Closed walks for free fermions on an infinite stub chain

Each site has one fermion mode, and the number of particles is free. H is the sum of h over all shifts of the site numbers by multiples of 3. Enclose the ground-state energy per cell, e₀, for
  (a) h = (−c₁†c₂ − 2c₁†c₃ − c₃†c₄ + h.c.) − c₁†c₁ + c₂†c₂ − c₃†c₃
  (b) h = (−c₁†c₂ − c₁†c₃ − 2c₃†c₄ + h.c.)
  (c) h = (c₁†c₂ + c₁†c₃ − c₃†c₄ + h.c.)
  (d) h = (−2c₁†c₂ − c₁†c₃ − c₃†c₄ + h.c.)

Bounds, including intermediate ones, are rounded outwards (lower ones down, upper ones up). Percentages come from the rounded numbers as printed.

(a) Let T be the one-particle matrix, with traces per cell. Filling its negative levels gives e₀ = (tr T − S)/2, with S = tr |T|. S is bounded through the traces of powers of T, which are sums over closed walks. Here tr T = −1. Applied to each site's unit vector, T, T² and T³ give the nonzero amplitudes (with × marking repeats)
  site 1: {−2, −1 ×3}, {2 ×3, 4, 7}, {−20, −17, −13, −7, −6 ×2, −4, −2 ×3}
  site 2: {−1, 1}, {1, 2 ×2}, {−7, −2 ×3, −1, 2}
  site 3: {−2, −1 ×2}, {1, 2 ×4, 4, 6}, {−20, −16, −13, −6 ×2, −4, −2 ×2, −1}
Their squared norms add up to tr T² = 7 + 2 + 6 = 15, tr T⁴ = 77 + 9 + 69 = 155 and tr T⁶ = 1007 + 66 + 922 = 1995. By Hölder's inequality, √((tr T²)³/tr T⁴) ≤ S ≤ √(n tr T²) for n sites. That is √(15³/155) ≤ S ≤ √(3·15), or 4.6662 ≤ S ≤ 6.7083.

By the rows' sums of absolute values, every level has a size x between 0 and 5. Sum over the levels a polynomial that is nonnegative there, and whose only odd power is x:
  (x − 2)²(5 − x)(x + 9) = −x⁴ + 57x² − 196x + 180, so S ≤ (−155 + 57·15 + 180·3)/196 = 310/49 ≤ 6.3266
  (x² − 5x + 5)²(x² + 10x + 30) = x⁶ − 35x⁴ + 575x² − 1250x + 750, so S ≤ (1995 − 35·155 + 575·15 + 750·3)/1250 = 5.956
  x(x − 3)²(5 − x)(11x² + 121x + 384) = −11x⁶ + 518x⁴ − 9531x² + 17280x, so S ≥ (11·1995 − 518·155 + 9531·15)/17280 = 4231/864 ≥ 4.8969
Finally, e₀ = (−1 − S)/2.

Hence −3.478 ≤ e₀ ≤ −2.9484, a gap of 22% of the upper bound's depth below the spectrum's mean (at −1/2). A grid of wavevectors gives −3.297 (uncertified).

(b) Here tr T = 0. Applied to each site's unit vector, T, T² and T³ give the nonzero amplitudes
  site 1: {−2, −1 ×2}, {2 ×2, 6}, {−14, −10, −6, −4, −2 ×3}
  site 2: {−1}, {1 ×2, 2}, {−6, −2 ×2}
  site 3: {−2, −1}, {1, 2 ×3, 5}, {−14, −10, −4, −2}
So tr T² = 6 + 1 + 5 = 12, tr T⁴ = 44 + 6 + 38 = 88 and tr T⁶ = 360 + 44 + 316 = 720. By Hölder's inequality, √(12³/88) ≤ S ≤ √(3·12), or 4.4312 ≤ S ≤ 6.

Now x ≤ 4:
  (2x − 3)²(4 − x)(x + 7) = −4x⁴ + 139x² − 363x + 252, so S ≤ (−4·88 + 139·12 + 252·3)/363 = 2072/363 ≤ 5.7080
  (x² − 4x + 3)²(x² + 8x + 19) = x⁶ − 23x⁴ + 235x² − 384x + 171, so S ≤ (720 − 23·88 + 235·12 + 171·3)/384 = 2029/384 ≤ 5.2839
  x(2x − 5)²(4 − x)(36x² + 324x + 845) = −144x⁶ + 4504x⁴ − 56325x² + 84500x, so S ≥ (144·720 − 4504·88 + 56325·12)/84500 ≥ 4.5352
Finally, e₀ = −S/2.

Hence −2.6420 ≤ e₀ ≤ −2.2676, a gap of 17% of the upper bound's depth below the spectrum's mean (at 0). A grid of wavevectors gives −2.372.

(c) Here tr T = 0. Applied to each site's unit vector, T, T² and T³ give the nonzero amplitudes
  site 1: {−1, 1 ×2}, {−1 ×2, 3}, {−4, −1 ×3, 1, 3, 4}
  site 2: {1}, {−1, 1 ×2}, {−1 ×2, 3}
  site 3: {−1, 1}, {−1 ×3, 1, 2}, {−4, −1, 1, 4}
So tr T² = 3 + 1 + 2 = 6, tr T⁴ = 11 + 3 + 8 = 22 and tr T⁶ = 45 + 11 + 34 = 90. By Hölder's inequality, √(6³/22) ≤ S ≤ √(3·6), or 3.1333 ≤ S ≤ 4.2427.

Now x ≤ 3:
  (2x − 3)²(3 − x)(x + 6) = −4x⁴ + 99x² − 243x + 162, so S ≤ (−4·22 + 99·6 + 162·3)/243 = 992/243 ≤ 4.0824
  (2x² − 5x + 2)²(4x² + 20x + 29) = 16x⁶ − 152x⁴ + 573x² − 500x + 116, so S ≤ (16·90 − 152·22 + 573·6 + 116·3)/500 = 3.764
  x(x − 2)²(3 − x)(7x² + 49x + 100) = −7x⁶ + 131x⁴ − 1012x² + 1200x, so S ≥ (7·90 − 131·22 + 1012·6)/1200 = 191/60 ≥ 3.1833
Finally, e₀ = −S/2.

Hence −1.882 ≤ e₀ ≤ −1.5916, a gap of 18% of the upper bound's depth below the spectrum's mean (at 0). A grid of wavevectors gives −1.678.

(d) Here tr T = 0. Applied to each site's unit vector, T, T² and T³ give the nonzero amplitudes
  site 1: {−2, −1 ×2}, {1 ×2, 6}, {−12, −7 ×2, −2 ×2, −1 ×2}
  site 2: {−2}, {2 ×2, 4}, {−12, −2 ×2}
  site 3: {−1 ×2}, {1 ×2, 2 ×3}, {−7 ×2, −1 ×2}
So tr T² = 6 + 4 + 2 = 12, tr T⁴ = 38 + 24 + 14 = 76 and tr T⁶ = 252 + 152 + 100 = 504. By Hölder's inequality, √(12³/76) ≤ S ≤ √(3·12), or 4.7683 ≤ S ≤ 6.

Now x ≤ 4:
  (x − 2)²(4 − x)(x + 8) = −x⁴ + 44x² − 144x + 128, so S ≤ (−76 + 44·12 + 128·3)/144 = 209/36 ≤ 5.8056
  (2x² − 7x + 5)²(4x² + 28x + 59) = 16x⁶ − 272x⁴ + 2211x² − 3430x + 1475, so S ≤ (16·504 − 272·76 + 2211·12 + 1475·3)/3430 ≤ 5.3496
  x(2x − 5)²(4 − x)(36x² + 324x + 845) = −144x⁶ + 4504x⁴ − 56325x² + 84500x, so S ≥ (144·504 − 4504·76 + 56325·12)/84500 = 7811/1625 ≥ 4.8067
Finally, e₀ = −S/2.

Hence −2.6748 ≤ e₀ ≤ −2.4033, a gap of 11% of the upper bound's depth below the spectrum's mean (at 0). A grid of wavevectors gives −2.432.